Lower bounds from smaller clusters, for charges (+3, +3, −2, −4) of masses (1, 1, 1, 1) in a plane

Four point charges move in a continuous plane, with H = Σ pᵢ²/2mᵢ + Σᵢ<ⱼ qᵢqⱼ/rᵢⱼ and ħ = 1. Particles 1 to 4 have charges +3, +3, −2, −4 and masses 1, 1, 1, 1. E is the bottom of the spectrum, at zero total momentum, with identical particles symmetric in space. Labels such as 13 name groups of particles. Bound E by splitting H.

Bounds are rounded outwards (lower ones down, upper ones up). Gaps, and percentages of them, come from the printed numbers.

If H is split into pieces, E is at least the sum of their ground energies. An attraction −g/r with kinetic energy νk²/2, where the momentum k is conjugate to the separation, has the ground energy −2g²/ν. An isolated pair has ν = 1/mᵢ + 1/mⱼ:
attracting pairs | g | ν | energy alone
13, 23 | 6 | 2 | −36
14, 24 | 12 | 2 | −144

Drop the repulsions (12, 34) and divide each particle's kinetic energy equally among its attractions. Rounded down, the pairs get ν₁₃ = ν₁₄ = ν₂₃ = ν₂₄ = 1, so E ≥ −2[2 × 36/1 + 2 × 144/1] = −720.00. Better, particle 1 gives 0.17 to 13 and 0.83 to 14; 2 gives 0.17 to 23 and 0.83 to 24; 3 gives 0.5 to 13 and 0.5 to 23; 4 gives 0.5 to 14 and 0.5 to 24. Then ν₁₃ = ν₂₃ = 0.67; ν₁₄ = ν₂₄ = 1.33, and E ≥ −2[2 × 36/0.67 + 2 × 144/1.33] ≥ −648.01.

At zero total momentum p₁ can be eliminated, and any combination Σcₙpₙ with cⱼ − cᵢ = 1 (and c₁ = 0) is conjugate to the separation of i and j. A semidefinite program picks
k₁₃ = 0.407p₂ + p₃ + 0.292p₄, ν₁₃ = 1.119
k₁₄ = 0.688p₂ + 0.495p₃ + p₄, ν₁₄ = 1.72
k₂₃ = −0.407p₂ + 0.593p₃ − 0.114p₄, ν₂₃ = 1.119
k₂₄ = −0.688p₂ − 0.193p₃ + 0.312p₄, ν₂₄ = 1.72
To three decimals, Σνk² is 1.999p₂² + 1.998p₃² + 1.997p₄² + 1.999p₂·p₃ + 1.998p₂·p₄ + 1.998p₃·p₄, and twice the kinetic energy is 2p₂² + 2p₃² + 2p₄² + 2p₂·p₃ + 2p₂·p₄ + 2p₃·p₄. Unrounded, the latter minus the former is positive semidefinite. So E ≥ −2[2 × 36/1.119 + 2 × 144/1.72] ≥ −463.58.

A triple can also keep part of a repulsion. Each takes a positive part of the kinetic form, which fixes its three ν (rounded here, with their shares of the isolated values; the rest of each is spent in triples that lack that pair). Its energy is at least inf (hφ)/φ for its Hamiltonian h and any φ > 0 (Barta). Here log φ is a polynomial of 255 terms in compactified distances, and Bernstein expansions verify the infimum. With optimized shares:
134 (and likewise 234): potential −6/r₁₃ − 2.88/r₁₄ + 4/r₃₄, with ν₁₃ = 1.5179 (76%), ν₁₄ = 0.5257 (26%), ν₃₄ = 0.4464 (22%). Its pair 13 alone would have −47.43, and the triple is above −49.418.
124: potential −9.12/r₁₄ − 9.12/r₂₄ + 9/r₁₂, with ν₁₄ = 1.456 (73%), ν₂₄ = 1.456 (73%), ν₁₂ = 0.756 (38%). Its pair 14 alone would have −114.3, and the triple is above −133.416.
No attraction goes to 123. So E ≥ −2 × 49.418 − 133.416 ≥ −232.26.

From above, 200 correlated Gaussians give E ≤ −211.69, in ball arithmetic. Relative to that energy:
pieces | E ≥ | gap | seconds
pairs, equal shares | −720.00 | 240% | –
pairs, tuned shares | −648.01 | 206% | –
pairs, mixed momenta | −463.58 | 119% | 0.02
triples | −232.26 | 9.7% | 100
Thus −232.26 ≤ E ≤ −211.69, from the row for triples. Triples close 92% of the gap that pairs leave.

The rest is uncertified. The triples' own trial energies add up to −229.38, so up to about 14% of their gap comes from bounding them, and the rest from the splitting. With the repulsions dropped, the best triples would give about −449. In the Gaussian state the repulsion is 84.9 (12) and 58.3 (34), or 57% of the pairs' gap of 251.89. Each triple's mean in that state exceeds its bound. The last column is the loss, relative to |E|, of the best splitting without that triple and its copies.
triple | mean | excess, over all copies | loss without it
134 (×2) | −42.432 | 13.972 | 37%
124 | −126.831 | 6.585 | 42%

The relaxations' optimal ⟨1/r⟩, beside the Gaussian state's:
pairs | coupling | pairs' optimum | triples' optimum | Gaussians
12 | +9 | dropped | 8.1 | 9.43
13, 23 | −6 | 21.4 | 12 | 9.54
14, 24 | −12 | 27.9 | 18 | 18.8
34 | +8 | dropped | 7.1 | 7.29